Thermal correlation of the spin-½ XYZ model on the kagome lattice at T = 40

The infinite kagome lattice has sites A, B and C in each cell (x,y). The bonds are A–B, A–B(−1,0), A–C, A–C(0,−1), B–C, B–C(1,−1) and their translates, where a bare letter means cell 0. Each site has Pauli matrices X, Y, Z, and H is the sum of −XᵢXⱼ − 2 YᵢYⱼ − 4 ZᵢZⱼ over bonds. Bound ⟨Z₁Z₂⟩, where spin 1 is on A and spin 2 is on B, in any equilibrium state at temperature T = 40 that has all of H's symmetries.

Bounds are rounded outwards (lower ones down, upper ones up), unless marked "about". Gaps come from the printed numbers.

In equilibrium no local operator a can lower the free energy, which gives the energy–entropy balance ⟨a†[H,a]⟩/T ≥ ⟨a†a⟩ ln(⟨a†a⟩/⟨aa†⟩). The right side is convex, and so at least its tangent (1 + t)⟨a†a⟩ − c⟨aa†⟩ whenever c ≥ eᵗ.

Number the nearby sites 3 = B(−1,0), 4 = C, 5 = C(0,−1), 6 = A(1,0), 7 = C(1,−1). Then [H, X₁] = 4iZ₁Y₂ − 8iY₁Z₂ + 4iZ₁Y₃ − 8iY₁Z₃ + 4iZ₁Y₄ − 8iY₁Z₄ + 4iZ₁Y₅ − 8iY₁Z₅ and [H, Z₁] = 2iY₁X₂ − 4iX₁Y₂ + 2iY₁X₃ − 4iX₁Y₃ + 2iY₁X₄ − 4iX₁Y₄ + 2iY₁X₅ − 4iX₁Y₅, and so on. Symmetry, with complex conjugation, reduces the averages needed below to m₁ = ⟨Z₁Z₂⟩, m₂ = ⟨X₁X₂⟩, m₃ = ⟨Y₁Y₂⟩, m₄ = ⟨Z₂Z₃⟩, m₅ = ⟨Z₂Z₅⟩, m₆ = ⟨X₂X₃⟩, m₇ = ⟨X₂X₅⟩, m₈ = ⟨Y₂Y₃⟩ and m₉ = ⟨Y₂Y₅⟩. Each inequality is scaled to whole numbers.

For a lower bound:
a = X₁X₂ − Y₁Y₂ has ⟨a†a⟩ = 2 + 2m₁, ⟨aa†⟩ = 2 + 2m₁ and ⟨a†[H,a]⟩ = 128m₁ + 12m₂ + 24m₃ + 32m₄ + 32m₅, and with t = 0, c = 1 gives 32m₁ + 3m₂ + 6m₃ + 8m₄ + 8m₅ ≥ 0.
a = −iY₂ − X₁Z₂ − iY₁ has ⟨a†a⟩ = 3 − 2m₁ + 2m₂ + 2m₃, ⟨aa†⟩ = 3 + 2m₁ − 2m₂ + 2m₃ and ⟨a†[H,a]⟩ = −12 + 76m₁ + 12m₂ + 12m₃ − 16m₄ − 16m₅ + 4m₆ + 4m₇, and with t = 0, c = 1 gives −3 + 59m₁ − 37m₂ + 3m₃ − 4m₄ − 4m₅ + m₆ + m₇ ≥ 0.
a = X₂ + X₁ + iY₁Z₂ has ⟨a†a⟩ = 3 − 2m₁ + 2m₂ + 2m₃, ⟨aa†⟩ = 3 + 2m₁ + 2m₂ − 2m₃ and ⟨a†[H,a]⟩ = −8 + 72m₁ + 4m₂ + 40m₃ − 16m₄ − 16m₅ + 8m₈ + 8m₉, and with t = 1/8, c = 17/15 gives −21 + 758m₁ + 14m₂ − 422m₃ − 48m₄ − 48m₅ + 24m₈ + 24m₉ ≥ 0.
a = −iY₂ + X₁Z₂ + iY₁ − Z₁X₂ has ⟨a†a⟩ = 4 − 4m₁ − 4m₂ − 4m₃, ⟨aa†⟩ = 4 + 4m₁ + 4m₂ − 4m₃ and ⟨a†[H,a]⟩ = −40 + 104m₁ + 56m₂ + 72m₃ − 32m₄ − 32m₅ − 8m₆ − 8m₇ − 16m₈ − 16m₉, and with t = −1/8, c = 23/26 gives −125 + 1253m₁ + 1097m₂ + 229m₃ − 104m₄ − 104m₅ − 26m₆ − 26m₇ − 52m₈ − 52m₉ ≥ 0.
Added with weights 109, 97, 4, 3, these make −750 + 16002m₁ + 85m₂ − 56m₃ − 20m₄ − 20m₅ + 19m₆ + 19m₇ − 60m₈ − 60m₉ ≥ 0. As no m exceeds 1 in size, m₁ ≥ 137/5334, about 0.026.

For an upper bound:
a = X₁X₂ + Y₁Y₂ has ⟨a†a⟩ = 2 − 2m₁, ⟨aa†⟩ = 2 − 2m₁ and ⟨a†[H,a]⟩ = 64m₁ + 12m₂ + 24m₃ − 32m₄ − 32m₅, and with t = 0, c = 1 gives 16m₁ + 3m₂ + 6m₃ − 8m₄ − 8m₅ ≥ 0.
a = −iY₂ + X₁Z₂ − iY₁ + Z₁X₂ has ⟨a†a⟩ = 4 + 4m₁ − 4m₂ + 4m₃, ⟨aa†⟩ = 4 − 4m₁ + 4m₂ + 4m₃ and ⟨a†[H,a]⟩ = 24 + 152m₁ − 8m₂ + 88m₃ + 32m₄ + 32m₅ − 8m₆ − 8m₇ + 16m₈ + 16m₉, and with t = 1/2, c = 5/3 gives 19 − 133m₁ + 187m₂ + 43m₃ + 12m₄ + 12m₅ − 3m₆ − 3m₇ + 6m₈ + 6m₉ ≥ 0.
a = −iY₂ − X₁Z₂ + iY₁ + Z₁X₂ has ⟨a†a⟩ = 4 + 4m₁ + 4m₂ − 4m₃, ⟨aa†⟩ = 4 − 4m₁ − 4m₂ − 4m₃ and ⟨a†[H,a]⟩ = 40 + 168m₁ + 72m₂ − 8m₃ + 32m₄ + 32m₅ + 8m₆ + 8m₇ − 16m₈ − 16m₉, and with t = 1/2, c = 5/3 gives 25 − 127m₁ − 163m₂ − 13m₃ + 12m₄ + 12m₅ + 3m₆ + 3m₇ − 6m₈ − 6m₉ ≥ 0.
a = X₂ − X₁ + iY₁Z₂ − iZ₁Y₂ has ⟨a†a⟩ = 4 + 4m₁ − 4m₂ + 4m₃, ⟨aa†⟩ = 4 − 4m₁ − 4m₂ − 4m₃ and ⟨a†[H,a]⟩ = 48 + 176m₁ − 32m₂ + 112m₃ + 32m₄ + 32m₅ − 8m₆ − 8m₇ + 16m₈ + 16m₉, and with t = 1, c = 11/4 gives 21 − 73m₁ − 19m₂ − 81m₃ + 4m₄ + 4m₅ − m₆ − m₇ + 2m₈ + 2m₉ ≥ 0.
Added with weights 24, 7, 8, 4, these make 417 − 1855m₁ + m₂ + 17m₃ + 4m₄ + 4m₅ − m₆ − m₇ + 2m₈ + 2m₉ ≥ 0. As no m exceeds 1 in size, m₁ ≤ 449/1855, about 0.242.

Imposing this for every a on k connected sites, at 12 equally spaced t up to ±0.55, with stationarity and positive density matrices on k + 1 sites, is a semidefinite program. Gaps are relative to a 14-site cluster's uncertified 0.11.
k | shapes of k sites | unknown averages | m₁ ≥ | m₁ ≤ | gap | time
1 | 1 | 3 | −0.202 | 1.000 | 1093% | 0.07 s
2 | 1 | 9 | 0.049 | 0.211 | 147% | 0.09 s
3 | 3 | 90 | 0.081 | 0.161 | 73% | 2 s

At k = 3, the range is [−0.334, 0.998] without the balance inequalities, [0.081, 0.288] with only the negative t, [0.071, 0.161] with only the positive t, and [0.080, 0.166] with four t up to ±0.45. Leaving out stationarity changes neither end by as much as 0.001. At other temperatures, with the t spaced to suit, it is [0.024, 0.028] at T = 160, [0.046, 0.063] at T = 80, [0.120, 0.471] at T = 20 and [0.143, 0.895] at T = 10.